Driven Jaynes–Cummings model: third level of a sector

A doublet (σz = ±1, σ₊ = σ₋† = |↑⟩⟨↓|) couples to an untruncated oscillator a. In units of a's quantum,
H = a†a + 2.5σz + 0.2(aσ₊ + a†σ₋) + 1.5(σ₊ + σ₋).
Enclose the third-lowest eigenvalue E among the states that H connects to |0,↓⟩ (no quanta).

Bounds are rounded outwards (lower ones down, upper ones up). Gaps and percentage errors come from the printed numbers.

aσ₊ annihilates |0,↓⟩, and σ₊ and a†σ₋ alternately generate |0,↓⟩, |0,↑⟩, |1,↓⟩, |1,↑⟩, |2,↓⟩, …. In this chain d(n) = ⟨n|H|n⟩ and β(n) = ⟨n−1|H|n⟩², counting sites from 0.
|j,↓⟩: d(2j) = j − 2.5, β(2j) = 0.04j.
|j,↑⟩: d(2j+1) = j + 2.5, β(2j+1) = 2.25.
Thus d = −2.5, 2.5, −1.5, 3.5, −0.5, 4.5, 0.5, 5.5, … and β = 0, 2.25, 0.04, 2.25, 0.08, 2.25, 0.12, 2.25, ….

For any weight q > 0, a link can lower the energy by at most qψ(n)² + (β/q)ψ(n−1)², by a completed square. So H ≥ diag R, with R(n) = d(n) − q(n) − β(n+1)/q(n+1) and q(0) = 0. For the tail, q(2j) = 0.32j and q(2j+1) = 5 give
R(2j) = j − 2.5 − 0.32j − 0.45 = 0.68j − 2.95,
R(2j+1) = j + 2.5 − 5 − 0.125 = j − 2.625.
Beyond site 7, R(n) ≥ R(8) = −0.23 ≥ x = −0.933, so there the pivots of H − x, eliminated inwards by p(n) = d(n) − x − β(n+1)/p(n+1), are at least q(n). From q(8) = 1.28, rounding down:
p(7): 6.433 − 0.16/1.28 → 6.308
p(6): 1.433 − 2.25/6.308 → 1.076
p(5): 5.433 − 0.12/1.076 → 5.321
p(4): 0.433 − 2.25/5.321 → 0.01
p(3): 4.433 − 0.08/0.01 → −3.567
p(2): −0.567 + 2.25/3.567 → 0.063
p(1): 3.433 − 0.04/0.063 → 2.798
p(0): −1.567 − 2.25/2.798 → −2.372
With two negative pivots, Sylvester's law of inertia allows at most two levels below x, so E ≥ −0.933.

Cutting the chain after site 7 can only raise each level (Ritz). At x = −0.931, rounding up:
p(7): 6.431 → 6.431
p(6): 1.431 − 2.25/6.431 → 1.082
p(5): 5.431 − 0.12/1.082 → 5.321
p(4): 0.431 − 2.25/5.321 → 0.009
p(3): 4.431 − 0.08/0.009 → −4.457
p(2): −0.569 + 2.25/4.457 → −0.064
p(1): 3.431 + 0.04/0.064 → 4.056
p(0): −1.569 − 2.25/4.056 → −2.123
Three are negative, so E < −0.931.

Likewise, with more digits and enough sites to converge, for levels 1 to 4:
level | uncoupled | lower | upper
1 | −2.5 | −2.9182 | −2.9181
2 | −1.5 | −1.9254 | −1.9253
3 | −0.5 | −0.9325 | −0.9324
4 | 0.5 | 0.0604 | 0.0605
Levels 1 and 2 stay at least 0.992 apart.

Levels 2 to 4 have the mean spacing D ≈ 0.993. Each row is a separate certificate, whose pivots keep more digits than the worked ones.
last site kept | lower (pivots) | upper (chain cut there) | gap/D | time
2 | −1.63 (tail) | 2.93 | 4.6 | 1 ms
3 | −1.59 (tail) | 2.92 | 4.5 | 2 ms
4 | −0.96 | −0.51 | 0.45 | 2 ms
6 | −0.9333 | −0.9304 | 0.0029 | 2 ms
7 | −0.932453 | −0.932400 | 5.3e-5 | 3 ms
9 | −0.932431827 | −0.932431749 | 7.9e-8 | 3 ms
(tail): set by the least R further out.

The uncertified eigenvector's largest weights are 91.1% on |2,↓⟩ and 7.2% on |2,↑⟩, with ⟨a†a⟩ ≈ 2.00 and ⟨σz⟩ ≈ −0.852. Second-order perturbation theory about site 4 gives −0.5 − 0.08/4 − 2.25/5 ≈ −0.970, which is too low by 3.8% of D.